Ground-state bootstrap of a Kerr oscillator and one linear mode with one-photon driving

Bosonic modes a and b have, with no cut-off on the number of quanta,
  H = a†²a² + a†a + 0.5(a† + a) + b†b − 0.5(a†b + b†a).
Bound its lowest eigenvalue E₀ on both sides.

Bounds, including derived ones, are rounded outwards (lower ones down, upper ones up). Widths and growth factors come from the printed numbers.

Means are taken in a ground state, averaged over complex conjugation, so they are real. The equations of motion are
  [a, H] = 2a†a² + a − 0.5b + 0.5
  [b, H] = −0.5a + b
Stationarity, ⟨[O, H]⟩ = 0, gives
  O = a: 2⟨a†a²⟩ + ⟨a⟩ − 0.5⟨b⟩ + 0.5 = 0
  O = b: −0.5⟨a⟩ + ⟨b⟩ = 0
  O = a²: 4⟨a†a³⟩ + 4⟨a²⟩ − ⟨ab⟩ + ⟨a⟩ = 0
  O = a†b: −2⟨a†b†a²⟩ − 0.5⟨a†a⟩ + 0.5⟨b†b⟩ − 0.5⟨b⟩ = 0
  O = ab: 2⟨a†a²b⟩ − 0.5⟨a²⟩ + 2⟨ab⟩ − 0.5⟨b²⟩ + 0.5⟨b⟩ = 0
No operator lowers the ground energy, so ⟨O†[H, O]⟩ ≥ 0:
  O = a: −2⟨a†²a²⟩ − ⟨a†a⟩ + 0.5⟨b†a⟩ − 0.5⟨a⟩ ≥ 0
  O = a†: 2⟨a†²a²⟩ + 5⟨a†a⟩ − 0.5⟨b†a⟩ + 0.5⟨a⟩ + 1 ≥ 0
  O = b: 0.5⟨b†a⟩ − ⟨b†b⟩ ≥ 0
  O = b†: −0.5⟨b†a⟩ + ⟨b†b⟩ + 1 ≥ 0
  O = a†a: 0.5⟨b†a⟩ − 0.5⟨a⟩ ≥ 0
  O = a†b: 2⟨a†²b†a²b⟩ + 0.5⟨a†b†a²⟩ + 4⟨a†b†ab⟩ − 0.5⟨b†²ab⟩ + 0.5⟨b†ab⟩ + 0.5⟨b†a⟩ ≥ 0

For a short certificate, H equals −0.285 + v†Gv, where the positive pivots of G's Gaussian elimination show that it is a sum of squares:
  v = (a², b, b†, a, a†, 1), G = [1, 0, 0, 0, 0, −0.1165; 0, 0.998637, 0, −0.5041, −0.0296, −0.0175; 0, 0, 0.001363, 0.0296, 0.0041, 0.0175; 0, −0.5041, 0.0296, 0.98485, 0.1165, 0.4395; 0, −0.0296, 0.0041, 0.1165, 0.01515, 0.0605; −0.1165, −0.0175, 0.0175, 0.4395, 0.0605, 0.268487], pivots ≈ 1.0, 1.0, 0.0014, 0.088, 1.5×10⁻⁴, 5.9×10⁻⁴
So E₀ ≥ −0.285.

By themselves, squares O†O with O above weight 2 add nothing, since their leading terms can't cancel. They count in the rows that impose both ⟨O†O⟩ ≥ 0 and ⟨O†[H, O]⟩ ≥ 0. The weights are 1 for a and 2 for b. The table has the least and greatest ⟨H⟩ that the constraints allow, for all O up to a weight, from exactly checked semidefinite duals. The width between them is relative to 0.0204, the best upper bound's gain over the best coherent state, whose energy is about −0.2573.

constraints | free moments | lower | upper | width | seconds
squares only | 16 | −0.27786 | none | — | 0.02
both, weight 2 | 14 | −0.27786 | −0.2747 | 0.15 | 0.05
both, weight 3 | 33 | −0.277698 | −0.277644 | 0.0026 | 0.5
both, weight 4 | 60 | −0.2776836858 | −0.2776836857 | 4.9×10⁻⁹ | 0.9

A trial state with 30 oscillator states a mode gives E₀ ≤ −0.2776836857. With constraints left out at weight 3, each bound's distance from the opposite end of the best interval, [−0.2776836858, −0.2776836857], grows by the factor in brackets:

restriction | lower | upper
O above weight 2 only annihilates | −0.27786 (×12) | −0.27701 (×17)
O above weight 2 has at most one creation operator | −0.277756 (×5.1) | −0.27749 (×4.9)
no O above weight 2 mixes modes | −0.277698 (×1.0) | −0.277644 (×1.0)
⟨O†[H, O]⟩ ≥ 0 only to weight 2, stationarity kept | −0.277698 (×1.0) | −0.27756 (×3.1)
⟨O†O⟩ only to weight 2 | −0.27785 (×12) | −0.27721 (×12)

With ⟨H⟩ at most the trial state's energy, the constraints bound other means, beside uncertified values.

mean of | certified at weight 3 | an optimum with squares only
a†a | [0.24742, 0.24744] | 0.25
b†b | [0.05928, 0.05930] | 0.060
a†²a² | [0.01924, 0.01925] | 0.019
a† + a | [−0.96691, −0.96689] | −0.97
a†² + a² | [0.26238, 0.26240] | 0.26
a†b + b†a | [0.24040, 0.24043] | 0.24
a†b† + ab | [0.18607, 0.18612] | 0.19

The best coherent state, rounded to a = −0.4 and b = −0.2, gives E₀ ≤ −0.2544. On the Fock states |0, 0⟩, |0, 1⟩, |1, 0⟩, |1, 1⟩, |2, 0⟩,
  H = [0, 0, 0.5, 0, 0; 0, 1, −0.5, 0.5, 0; 0.5, −0.5, 1, 0, 0.5√2; 0, 0.5, 0, 2, −0.5√2; 0, 0, 0.5√2, −0.5√2, 4],
and the vector (1, −0.25, −0.55, 0.09, 0.11) gives E₀ ≤ −0.2743. The ratio ⟨a†²a²⟩/⟨a†a⟩² is in [0.3142, 0.3145], so the number distribution is narrower than Poisson's. The variance of a + a† is in [0.8223, 0.8225], below the vacuum's 1.